E⊗e Jahn–Teller model with spin–orbit splitting and split frequencies: bounds on ⟨b†b⟩

A doublet (σz = ±1, σ₊ = σ₋† = |↑⟩⟨↓|) couples to the two circular components a and b of an untruncated vibration. In units of a's quantum,
H = a†a + 1.25b†b + 0.5σz + 0.8(aσ₊ + a†σ₋) + 0.8(b†σ₊ + bσ₋).
Enclose ⟨b†b⟩ in the lowest of the states that H connects to |0,0,↓⟩ (no quanta in a, none in b).

Bounds are rounded outwards (lower ones down, upper ones up), and pivots are rounded down. Widths come from the printed numbers.

aσ₊ annihilates |0,0,↓⟩, and b†σ₊ and a†σ₋ alternately generate |0,0,↓⟩, |0,1,↑⟩, |1,1,↓⟩, |1,2,↑⟩, |2,2,↓⟩, …. In this chain d(n) = ⟨n|H|n⟩ and β(n) = ⟨n−1|H|n⟩², counting sites from 0.
|j,j,↓⟩: d(2j) = j + 1.25j − 0.5 = 2.25j − 0.5, β(2j) = 0.64j.
|j,j+1,↑⟩: d(2j+1) = j + 1.25(j+1) + 0.5 = 2.25j + 1.75, β(2j+1) = 0.64(j+1).
Thus d = −0.5, 1.75, 1.75, 4, 4, 6.25, 6.25, 8.5, … and β = 0, 0.64, 0.64, 1.28, 1.28, 1.92, 1.92, 2.56, ….

The lowest state is a trial state for H + εb†b, whose lowest level therefore obeys E(ε) ≤ E(0) + ε⟨b†b⟩. So E(0) is needed from above, and E(±ε) from below. The state ψ = (100, −36, 13, −3, 1) has Σψ² = 11475 and Σdψ² = −5000 + 2268 + 295.75 + 36 + 4 = −2396.25, and the links subtract 2(3600√0.64 + 468√0.64 + 39√1.28 + 3√1.28) ≥ 6603.8, so ⟨H⟩ ≤ (−2396.25 − 6603.8)/11475 ≤ −0.7843. Its own value of b†b, (1296 + 169 + 18 + 2)/11475 ≈ 0.129, is no bound.

For ε = 0.05, d(2j) = 2.3j − 0.5 and d(2j+1) = 2.3j + 1.8. For any weight q > 0, a link can lower the energy by at most qψ(n)² + (β/q)ψ(n−1)², by a completed square. So H ≥ diag R, with R(n) = d(n) − q(n) − β(n+1)/q(n+1) and q(0) = 0. The weights q(2j) = 2j and q(2j+1) = 2(j+1) give
R(2j) = 2.3j − 0.5 − 2j − 0.32 = 0.3j − 0.82,
R(2j+1) = 2.3j + 1.8 − 2(j+1) − 0.32 = 0.3j − 0.52.
Beyond site 4, R(n) ≥ R(5) = 0.08 ≥ x = −0.7784, so there the pivots of H − x, eliminated inwards by p(n) = d(n) − x − β(n+1)/p(n+1), are at least q(n). From q(5) = 6, rounding down:
p(4): 4.8784 − 1.92/6 → 4.5584
p(3): 4.8784 − 1.28/4.5584 → 4.5975
p(2): 2.5784 − 1.28/4.5975 → 2.2999
p(1): 2.5784 − 0.64/2.2999 → 2.3001
p(0): 0.2784 − 0.64/2.3001 → 0.0001
All are positive, so E(0.05) ≥ −0.7784.

For ε = −0.05, d(2j) = 2.2j − 0.5 and d(2j+1) = 2.2j + 1.7. The same q gives R(2j) = 0.2j − 0.82 and R(2j+1) = 0.2j − 0.62. Beyond site 4, R(n) ≥ R(5) = −0.22 ≥ x = −0.7911, and from q(5) = 6:
p(4): 4.6911 − 1.92/6 → 4.3711
p(3): 4.6911 − 1.28/4.3711 → 4.3982
p(2): 2.4911 − 1.28/4.3982 → 2.2
p(1): 2.4911 − 0.64/2.2 → 2.2001
p(0): 0.2911 − 0.64/2.2001 → 0.0002
So E(−0.05) ≥ −0.7911.

Hence ⟨b†b⟩ ≥ (−0.7784 + 0.7843)/0.05 = 0.118 and ⟨b†b⟩ ≤ (−0.7843 + 0.7911)/0.05 = 0.136. With more digits in the energies, and ⟨b†b⟩ ≈ 0.126 as the scale:
last site kept | ε | lower | upper | width/⟨b†b⟩
2 | ±0.1 | 0.080 | 0.172 | 0.73
2 | ±0.01 | −0.28 | 0.53 | 6.4
2 | ±0.001 | −3.89 | 4.14 | 64
4 | ±0.1 | 0.120 | 0.133 | 0.10
4 | ±0.01 | 0.1241 | 0.1287 | 0.037
4 | ±0.001 | 0.109 | 0.144 | 0.28
7 | ±0.1 | 0.121 | 0.133 | 0.095
7 | ±0.01 | 0.1258 | 0.1270 | 0.0095
7 | ±0.001 | 0.12636 | 0.12648 | 9.5e-4

The curvature −E″(0) ≈ 0.11 adds about 0.11|ε| to the width at small ε, while errors in the energies are divided by |ε|. From the row with last site 7 and ε = ±0.001, 0.12636 ≤ ⟨b†b⟩ ≤ 0.12648.